12 to 67 fermions held together by gravity

N identical fermions move in the three-dimensional continuum at zero total momentum, with H = Σpᵢ²/2m + Σv(rᵢⱼ) over all pairs and v(r) = −1/r. Units are ħ = m = 1. They have four spin states. Bound the bottom E of the spectrum when these hold 3 + 3 + 3 + 3, 5 + 5 + 4 + 4, 10 + 10 + 10 + 9 or 17 + 17 + 17 + 16 particles.

Bounds are rounded outwards (lower ones down, upper ones up), with each boson energy in the summary rounded up. Gaps come from the printed numbers.

Pairs. At zero total momentum H is the sum over pairs of ap² + v with a = 2/N (Hall–Post), so an even pair is above that operator's lowest even level, and an odd pair above its lowest odd one (0 if there is none). Even pairs outnumber odd ones by at most Σ(column − row) over the Young diagram whose columns are the spin populations.
Stars. H is also half the sum, over each choice of a central particle, of the others moving independently around it in ap² + v with a = 1/(N − 1) (Lévy-Leblond). They must fill its levels by Pauli's rule. Let Fₙ be the sum of the lowest n states; labels such as 1p count the levels within a partial wave. A spin state with n particles then contributes [(N − n)Fₙ + nFₙ₋₁]/2.
Upper bounds come from determinants of oscillator orbitals, the lowest being exp(−r²/2s), filled in the order x, y, z, xx, xy, xz, yy, …. With Q quanta, their internal kinetic energy is (Q + (3/2)(N − 1))/2s, and their potential energy is a sum of Talmi integrals Iₖ, the means of v in the densities r²ᵏ exp(−r²/2s). As v is concave in r², any tangent α + λr² lies above it, and that solvable problem bounds E from the same side (envelope theory).

N = 3 + 3 + 3 + 3. At a = 1/6 the even and odd levels are −3/2 and −3/8. The diagram gives 6, so at least 30 of the 66 pairs are odd, and E ≥ 36 × (−3/2) + 30 × (−3/8) ≥ −65.25. At a = 1/11 the lowest states are at or above −11/4 (1s) and −11/16 (2s, 1p ×3), so E ≥ 18 F₃ + 6 F₂ = 18 × (−33/8) + 6 × (−55/16) ≥ −94.88. The determinant has Q = 8 and ⟨H⟩ = 12.25/s + 30I₀ + 24I₁ + 12I₂. At s = 0.343, I₀, I₁, … ≈ −1.36236, −0.908242, −0.726594, so ⟨H⟩ ≈ 35.714 − 71.388 and E ≤ −35.67. The tangent at r = 1.65 has α ≈ −0.9091 and λ ≈ 0.1113, so E ≤ 66α + 24.5√(24λ) ≤ −19.95.

N = 5 + 5 + 4 + 4. At a = 1/9 the even and odd levels are −9/4 and −9/16. The diagram gives −7, so at least 80 of the 153 pairs are odd, and E ≥ 73 × (−9/4) + 80 × (−9/16) ≥ −209.3. At a = 1/17 the lowest states are at or above −17/4 (1s) and −17/16 (2s, 1p ×3), so E ≥ 13 F₅ + 19 F₄ + 4 F₃ = 13 × (−17/2) + 19 × (−119/16) + 4 × (−51/8) ≥ −277.4. The determinant has Q = 16 and ⟨H⟩ = 20.75/s + (3473/64)I₀ + (1073/16)I₁ + (631/32)I₂ + (165/16)I₃ + (105/64)I₄. At s = 0.205, I₀, I₁, … ≈ −1.762, −1.175, −0.9399, −0.8056, −0.7161, so ⟨H⟩ ≈ 101.2 − 202.4 and E ≤ −101.2. The tangent at r = 1.32 has α ≈ −1.136 and λ ≈ 0.2174, so E ≤ 153α + 41.5√(36λ) ≤ −57.7.

N = 10 + 10 + 10 + 9. At a = 2/39 the even and odd levels are −39/8 and −39/32. The diagram gives −114, so on average at least 427.5 of the 741 pairs are odd, and E ≥ 313.5 × (−39/8) + 427.5 × (−39/32) ≥ −2050. At a = 1/38 the lowest states are at or above −19/2 (1s), −19/8 (2s, 1p ×3) and −19/18 (3s, 2p ×3, 1d ×5), so E ≥ 43.5 F₁₀ + 30 F₉ + 4.5 F₈ = 43.5 × (−437/18) + 30 × (−209/9) + 4.5 × (−133/6) ≥ −1853. The determinant has Q = 58 and ⟨H⟩ = 57.5/s + (11163/64)I₀ + (2413/8)I₁ + (1447/32)I₂ + 140I₃ + (5103/64)I₄. At s = 0.0844, I₀, I₁, … ≈ −2.746, −1.831, −1.465, −1.256, −1.116, so ⟨H⟩ ≈ 681 − 1362 and E ≤ −681. The tangent at r = 0.939 has α ≈ −1.597 and λ ≈ 0.6039, so E ≤ 741α + 115√(78λ) ≤ −394.

N = 17 + 17 + 17 + 16. At a = 2/67 the even and odd levels are −67/8 and −67/32. The diagram gives −429, so at least 1320 of the 2211 pairs are odd, and E ≥ 891 × (−67/8) + 1320 × (−67/32) ≥ −10226. At a = 1/66 the lowest states are at or above −33/2 (1s), −33/8 (2s, 1p ×3), −11/6 (3s, 2p ×3, 1d ×5) and −33/32 (4s, 3p ×3), so E ≥ 75 F₁₇ + 51 F₁₆ + 8 F₁₅ = 75 × (−1683/32) + 51 × (−825/16) + 8 × (−1617/32) ≥ −6979. The determinant has Q = 141 and ⟨H⟩ ≈ 120/s − 1080.64/√s. At s = 0.0493, ⟨H⟩ ≈ 2434.1 − 4867.0 and E ≤ −2432. The tangent at r = 0.789 has α ≈ −1.901 and λ ≈ 1.018, so E ≤ 2211α + 240√(134λ) ≤ −1400.

Summary. The first bound puts every pair in the even level. The gap is between the best lower bound and the upper one, relative to the size of the lower bound.
N | no Pauli rule | parity | stars | upper bound | gap
3 + 3 + 3 + 3 | −99.00 | −65.25 | −94.88 | −35.67 | 45% (parity)
5 + 5 + 4 + 4 | −344.3 | −209.3 | −277.4 | −101.2 | 52% (parity)
10 + 10 + 10 + 9 | −3613 | −2050 | −1853 | −681 | 63% (stars)
17 + 17 + 17 + 16 | −18518 | −10226 | −6979 | −2432 | 65% (stars)
Subtracting the energy of a Gaussian state of as many bosons proves that antisymmetry costs at least −65.25 + 84.03 = 18.78 for N = 12, −209.3 + 292.2 = 82.9 for N = 18, −1853 + 3066 = 1213 for N = 39 and −6979 + 15717 = 8738 for N = 67.